Weighted clusters for the spin-1/2 XY model in a field on the square-hexagon-dodecagon lattice with centred hexagons, J = (1, 1, 1, 1), Δ = 0, h = 0.3

Spins 1/2 sit on the infinite square-hexagon-dodecagon lattice with centred hexagons. Its 2D cell has 14 sites (A1, A2, B1 to B12), and B8(0,1) is B8 shifted by (0,1) cells. Each cell's 30 bonds form four symmetry classes:
class 1, J₁ = 1: B1–B6, B2–B5, B3–B11, B4–B10, B7–B12, B8–B9 (making dimers)
class 2, J₂ = 1: B1–B8(0,1), B2–B3, B4–B7(−1,0), B5–B11, B6–B9(0,1), B10–B12(−1,0) (making dimers)
class 3, J₃ = 1: B1–B2, B3–B4, B5–B12, B6–B7, B8–B10, B9–B11 (making dimers)
class 4, J₄ = 1: A1–B1, A1–B2, A1–B5, A1–B6, A1–B7, A1–B12, A2–B3, A2–B4, A2–B8, A2–B9, A2–B10, A2–B11 (spokes, making six-arm stars)
H = Σ J (SˣᵢSˣⱼ + SʸᵢSʸⱼ + Δ SᶻᵢSᶻⱼ) − h Σ Sᶻᵢ counts each bond once, with Δ = 0, h = 0.3 and ħ = 1. Bound the ground-state energy per site, e.

Bounds are rounded outwards (lower ones down, upper ones up), and the levels in the term-by-term sum down. Unless stated otherwise, gaps and percentages come from the printed numbers.

Let t₁, t₂, t₃, t₄ be the means of ⟨SˣSˣ + SʸSʸ⟩ over each class, z₁, z₂, z₃, z₄ those of ⟨SᶻSᶻ⟩ over each class and m(A), m(B) those of ⟨Sᶻ⟩ over each letter's sites. Then e = (3/7)t₁ + (3/7)t₂ + (3/7)t₃ + (6/7)t₄ − (3/70)m(A) − (9/35)m(B). Let each bond take the field 0.05 |J| from an A site and 0.075 |J| from a B site. One bond splits by its total Sᶻ, with levels −0.5, 0.5, −0.075, 0.075 in classes 1, 2 and 3; ±√(0.5² + 0.0125²), −0.0625, 0.0625 in class 4. Term by term, e ≥ −(9/7) × 0.5 − (6/7) × 0.5002 = −1.0716.

Any state bounds e from above. These repeat a unit along the given cell vectors, perhaps with commuting or disjoint gates on top, so that interval arithmetic can evaluate them on the infinite lattice.
optimized unit | repeated by | e ≤
14 unentangled spins | (1,0) (0,1) | −0.3653
14 spins with 30 commuting gates exp(−iθSᶻSᶻ), one a bond, in local axes | (1,0) (0,1) | −0.3982
two 14-site clusters | (1,0) (1,−2) | −0.3969
two 14-site clusters joined by four 4-site gates | (1,0) (1,−2) | −0.4072

For Anderson's cluster bound, spread one cell's total couplings, 6 for t₁, 6 for t₂, 6 for t₃, 12 for t₄, 0 for z₁, 0 for z₂, 0 for z₃, 0 for z₄, −0.6 for m(A) and −3.6 for m(B), over the matching terms in a cluster, to make an operator W. Averaged over its symmetry copies, ⟨W⟩ = 14e in the ground state, so e ≥ λ/14 for its lowest eigenvalue λ. The weights can be tuned, and other terms added with weights that cancel over equivalent places, since neither changes that average. These are five of 38 clusters tried with tuned weights, each the best trade-off of bound and simplicity in its size range, except IV, picked as a weaker contrast:
I, a triangle with four of its six neighbours: A1, B1, B6, B2, B7, B8(0,1), B9(0,1)
II, a triangle with four of its six neighbours and two further sites: A1, B1, B6, B2, B7, B8(0,1), B9(0,1), B10(0,1), B11(0,1)
III, a class-2 bond with its six neighbours and four further sites: B1, B8(0,1), B6, B9(0,1), A1, A2(0,1), B2, B10(0,1), B7, B11(0,1), B3, B12(−1,1)
IV, a class-1 bond with its five neighbours and five further sites: B1, B6, A1, B8(0,1), B9(0,1), A2(0,1), B2, B7, B3, B4(1,0), B3(0,1), B4(0,1)
V, a square with its six neighbours and four further sites: B1, B6, B9(0,1), B8(0,1), A1, A2(0,1), B2, B7, B10(0,1), B11(0,1), B3, B4(1,0), B5(0,1), B12(−1,1)

The table has certified lower bounds on e, with the number of free weights in brackets. The gap is from a row's best bound to the best trial state's energy, relative to that energy's magnitude, 0.4072.
cluster | sites | bonds by class | equal weights | tuned weights | added pair terms | added three-site terms | gap | seconds
I | 7 | 2+2+2+4 | −0.4998 | −0.4428 (6) | none free | −0.4426 (11) | 8.7% | 0.3
II | 9 | 2+2+4+4 | −0.5336 | −0.4371 (9) | −0.4349 (17) | −0.4339 (74) | 6.6% | 2
III | 12 | 2+4+4+8 | −0.4986 | −0.4277 (16) | −0.4259 (32) | −0.4248 (166) | 4.3% | 46
IV | 12 | 2+4+3+8 | −0.4996 | −0.4361 (17) | −0.4291 (31) | −0.4259 (106) | 4.6% | 40
V | 14 | 2+6+4+8 | −0.5052 | −0.4262 (6) | −0.4240 (10) | not run | 4.1% | 9
On V, tuned weights close 81% of the gap from −0.5052 and added pair terms 2.2%.

Number the sites of V from 1 to 14. Each row's terms share its weight evenly.
for | terms | equal weight | mean in a ground state of that W | tuned weight
t₁ | 1–2, 3–4 | 6 | −0.447 | 6
t₂ | 1–4, 2–3 | 2 | −0.160 | 5.1
t₂ | 7–11, 8–12, 9–14, 10–13 | 4 | −0.368 | 0.9
t₃ | 1–7, 2–8, 3–10, 4–9 | 6 | −0.092 | 6
t₄ | 1–5, 2–5, 3–6, 4–6 | 6 | −0.006 | 9.14
t₄ | 5–7, 5–8, 6–9, 6–10 | 6 | −0.285 | 2.86
z₁ | 1–2, 3–4 | 0 | −0.200 | 0
z₂ | 1–4, 2–3 | 0 | −0.023 | 0
z₂ | 7–11, 8–12, 9–14, 10–13 | 0 | −0.140 | 0
z₃ | 1–7, 2–8, 3–10, 4–9 | 0 | −0.018 | 0
z₄ | 1–5, 2–5, 3–6, 4–6 | 0 | −0.007 | 0.96
z₄ | 5–7, 5–8, 6–9, 6–10 | 0 | −0.095 | −0.96
m(A) | 5, 6 | −0.6 | 0.136 | −0.6
m(B) | 1, 2, 3, 4 | −1.2 | −0.003 | −3.4
m(B) | 7, 8, 9, 10 | −1.2 | −0.010 | −0.16
m(B) | 11, 12, 13, 14 | −1.2 | 0.195 | −0.04
Equal weights let t₄ be −0.285 on 5–7 but −0.006 on the equivalent 1–5. Tuning gives these two terms the weights 0.72 and 2.3, and both means become −0.036 in a mixture of the tuned W's lowest states. For total Sᶻ = −1, 0, 1, 2, 3, W's lowest levels are −5.8448, −5.9191, −5.9661, −5.9653, −5.9167, and no other sector goes below the least of them. With these rounded weights, interval Cholesky factorization proves W ≥ −5.9662, so e ≥ −0.4262.

That optimum still tells apart operators that the lattice makes equivalent. Added terms equalize the sets (a), (b) and (c) in turn, each the best of up to four tried, using three of the four further free weights.
set | added terms | mean just before its turn | weight
(a) | SˣSˣ + SʸSʸ on 1–9, 2–10, 3–8, 4–7 | 0.219 | 2.1
(a) | SˣSˣ + SʸSʸ on 1–11, 2–12, 3–13, 4–14 | 0.190 | −2.1
(b) | SˣSˣ + SʸSʸ on 1–6, 2–6, 3–5, 4–5 | 0.030 | 0.6
(b) | SˣSˣ + SʸSʸ on 5–11, 5–12, 6–13, 6–14 | 0.005 | −0.6
(c) | Sᶻ₁Sᶻ₉, Sᶻ₂Sᶻ₁₀, Sᶻ₄Sᶻ₇, Sᶻ₃Sᶻ₈ | 0.003 | 1
(c) | Sᶻ₁Sᶻ₁₁, Sᶻ₄Sᶻ₁₄, Sᶻ₂Sᶻ₁₂, Sᶻ₃Sᶻ₁₃ | −0.006 | −1
The 16 earlier weights are now 6, 6.6, −0.6, 6, 9.7, 2.3, 0, −1, 1, 0, 0.5, −0.5, −0.6, −3.2, −0.3, −0.1. With this rounding, W ≥ −5.9388, so e ≥ −0.4242, a gain of 0.002. With unrounded weights, the three steps bring 60%, 24% and 16% of the gain. The table's −0.4240 comes from a separate certificate, with all ten free weights tuned to seven decimals.

The best lower bound is the table's entry for V with added pair terms, whose certificate isn't printed. So −0.4240 ≤ e ≤ −0.4072, which is 0.0419 to 0.0587 below the unentangled state's −0.3653. Diagonalizing 14 sites with periods (1,0) (0,1) gives an uncertified −0.4185.
uncertified mean | optimum of cluster V | best trial state | difference × coefficient in e
t₁ | −0.2722 | −0.2700 | 0.0009
t₂ | −0.3016 | −0.2878 | 0.0059
t₃ | −0.2614 | −0.2528 | 0.0037
t₄ | −0.0381 | −0.0305 | 0.0065
z₁ | −0.0576 | −0.0486 | 0.0000
z₂ | −0.0707 | −0.0605 | 0.0000
z₃ | −0.0537 | −0.0439 | 0.0000
z₄ | 0.0197 | 0.0238 | 0.0000
m(A) | 0.4428 | 0.4556 | −0.0005
m(B) | 0.0559 | 0.0555 | 0.0001
The last column adds up to 0.0166, which differs from cluster V's gap of 0.0168 owing to rounding.

Retuning cluster III, without added terms, at other values of h gives these bounds, beside some of its uncertified means:
h | e ≥ | m(A) | m(B)
0.1 | −0.4127 | 0.01 | 0.02
0.5 | −0.4554 | 0.47 | 0.11
0.7 | −0.4917 | 0.48 | 0.17
1.1 | −0.5983 | 0.50 | 0.30
Used as a trial state at another h, the original ground state has energy e + (−(1/7)m(A) − (6/7)m(B))(h − 0.3), which can't be below that row's bound. Since e ≤ −0.4072, h = 0.7 gives (1/7)m(A) + (6/7)m(B) ≤ (−0.4917 + 0.4072)/(−0.4) ≤ 0.212 and h = 0.1 gives (1/7)m(A) + (6/7)m(B) ≥ (−0.4127 + 0.4072)/0.2 ≥ −0.028.